A one-dimensional cluster A₃B₂ with contact forces

The real line holds three bosons A of mass 1 and two bosons B of mass 9. H = Σpᵢ²/2mᵢ + Σgᵢⱼδ(xᵢ − xⱼ) over ten pairs (ħ = 1), where g(AA) = 1, g(AB) = −1 and g(BB) = −4. Is A₃B₂ stable, and where is the bottom E of its spectrum?

Decimal bounds, including those on the margin of stability, are rounded outwards (lower ones down, upper ones up). Percentages come from the printed bounds.

A pair of reduced mass μ has the cusp exp(−κ|x|), with κ = −μg: κ(AA) = −1 × 1/2 = −1/2, κ(AB) = 1 × 9/10 = 9/10 and κ(BB) = 4 × 9/2 = 18. So AB is bound at −½ × 9/10 × 1 = −9/20 and B₂ is bound at −½ × 18 × 4 = −36.

Hall–Post: the internal kinetic energy is the sum of the pairs' relative ones with weights (mᵢ + mⱼ)/21, and each weight divides that pair's energy. Dropping the AA repulsion leaves E ≥ −6 × (9/20)/(10/21) − 36/(6/7) = −4767/100 = −47.6700.

Barta: E is at least the least Hψ/ψ of any positive ψ. The product ψ of the ten cusps cancels every δ, and decays in each gap at the rate a = Σκ of the pairs spanning it. With vᵢ = −∂ᵢ ln ψ/mᵢ, the six orderings up to reflection have
ordering | a | v | Hψ/ψ = −Σ½mv² | probability, rounded to sum to 1
AAABB | 4/5, 13/5, 27/5, 207/10 | −4/5, −9/5, −14/5, −17/10, 23/10 | −8/25 − 81/50 − 98/25 − 2601/200 − 4761/200 = −4267/100 | 0.1127
AABAB | 4/5, 13/5, 197/10, 207/10 | −4/5, −9/5, −19/10, −1, 23/10 | −8/25 − 81/50 − 3249/200 − 1/2 − 4761/200 = −4249/100 | 0.0309
AABBA | 4/5, 13/5, 197/10, 4/5 | −4/5, −9/5, −19/10, 21/10, 4/5 | −8/25 − 81/50 − 3249/200 − 3969/200 − 8/25 = −767/20 | 0.7995
ABAAB | 4/5, 197/10, 197/10, 207/10 | −4/5, −21/10, 0, −1, 23/10 | −8/25 − 3969/200 − 1/2 − 4761/200 = −4447/100 | 0.0041
ABABA | 4/5, 197/10, 197/10, 4/5 | −4/5, −21/10, 0, 21/10, 4/5 | −8/25 − 3969/200 − 3969/200 − 8/25 = −4033/100 | 0.0527
BAAAB | 207/10, 197/10, 197/10, 207/10 | −23/10, 1, 0, −1, 23/10 | −4761/200 − 1/2 − 1/2 − 4761/200 = −4861/100 | 0.0001
The least value, in BAAAB, proves E ≥ −4861/100 = −48.6100. The probabilities go as 1/Πa, halved for ABABA and BAAAB with no separate mirror image, and averaging with their unrounded values gives E ≤ −39.0950.

The v need not be a gradient. Squaring ∂ᵢ + mᵢvᵢ proves E ≥ −max Σ½mv² whenever the separation speeds of two neighbours, before and after their exchange, add up to at least −2g: −2 for AA, 2 for AB and 8 for BB. The optimum rounds to this, with v reversed and negated in mirror images.
ordering | v | Σ½mv²
AAABB | −0.18, −1.18, −2.18, −1.8, 2.2 | 39.4486
AABAB | −0.57, −1.57, −1.91, −0.29, 2.19 | 39.43585
AABBA | −0.88, −1.88, −1.93, 2.07, 1.59 | 39.46255
ABAAB | −0.93, −2, 0.34, −0.66, 2.14 | 39.31625
ABABA | −1.25, −2.05, 0, 2.05, 1.25 | 39.385
BAAAB | −2.07, 1, 0, −1, 2.07 | 39.5641
In AABBA, for instance, AA has 2 × (−1) = −2, AB has −0.05 + 2.05 = 2 with ABABA, BB has 2 × 4 = 8 and BA has −0.48 + 2.48 = 2 with AABAB. Hence E ≥ −39.5641.

For an upper bound, let the rate in a gap depend freely on the two groups that it separates: a = 1.1 for A–A₂B₂, 20.4 for B–A₃B, 2.8 for A₂–AB₂, 19.9 for AB–A₂B and 5 for B₂–A₃.
ordering | probability | v | Σ½mv² | contacts Σga
AAABB | 0.1594 | −1.1, −1.7, −2.2, −77/45, 34/15 | 40.77 | 1.1 + 2.8 − 5 − 81.6 = −82.7
AABAB | 0.0400 | −1.1, −1.7, −1.9, −0.5, 34/15 | 41.54 | 1.1 − 2.8 − 19.9 − 20.4 = −42
AABBA | 0.7426 | −1.1, −1.7, −1.9, 94/45, 1.1 | 38.54 | 1.1 − 2.8 − 79.6 − 1.1 = −82.4
ABAAB | 0.0056 | −1.1, −94/45, 0, −0.5, 34/15 | 43.49 | −1.1 − 19.9 + 19.9 − 20.4 = −21.5
ABABA | 0.0522 | −1.1, −94/45, 0, 94/45, 1.1 | 40.48 | −1.1 − 19.9 − 19.9 − 1.1 = −42
BAAAB | 0.0002 | −34/15, 0.5, 0, −0.5, 34/15 | 46.49 | −20.4 + 19.9 + 19.9 − 20.4 = −1
The unrounded entries give E ≤ −39.2221, and sums of 3, 8 and 24 such functions, with identical particles told apart and then symmetrized, give −39.2459, −39.2761 and −39.2899 (5.5 s).

Against E ≤ −39.2899, relative gaps are 21% for Hall–Post, 24% for Barta and 0.42% for the unrounded v, whose bound is −39.4530 (10 ms). Dropping the AA repulsion lowers that to −41.415. Uncertified, the optimum's multipliers (and the trial state) give probability 0.625 (0.706) to AABBA, 0.275 (0.194) to AAABB and 0.044 (0.050) to ABABA, the trial state's three likeliest orderings, while ⟨δ⟩ is 0.37 (0.50) for AA, 1.31 (1.33) for AB and 18.05 (18.04) for BB.

The same bound on the fragments gives thresholds of at least −38.8698 for A + A₂B₂, at least −37.8023 for A₂ + AB₂, −36 for B₂ + A₃, at least −1.0964 for AB + A₂B and at least −0.7528 for B + A₃B. So A₃B₂ is stable, by at least 0.4201, or about 1.1% of |E|.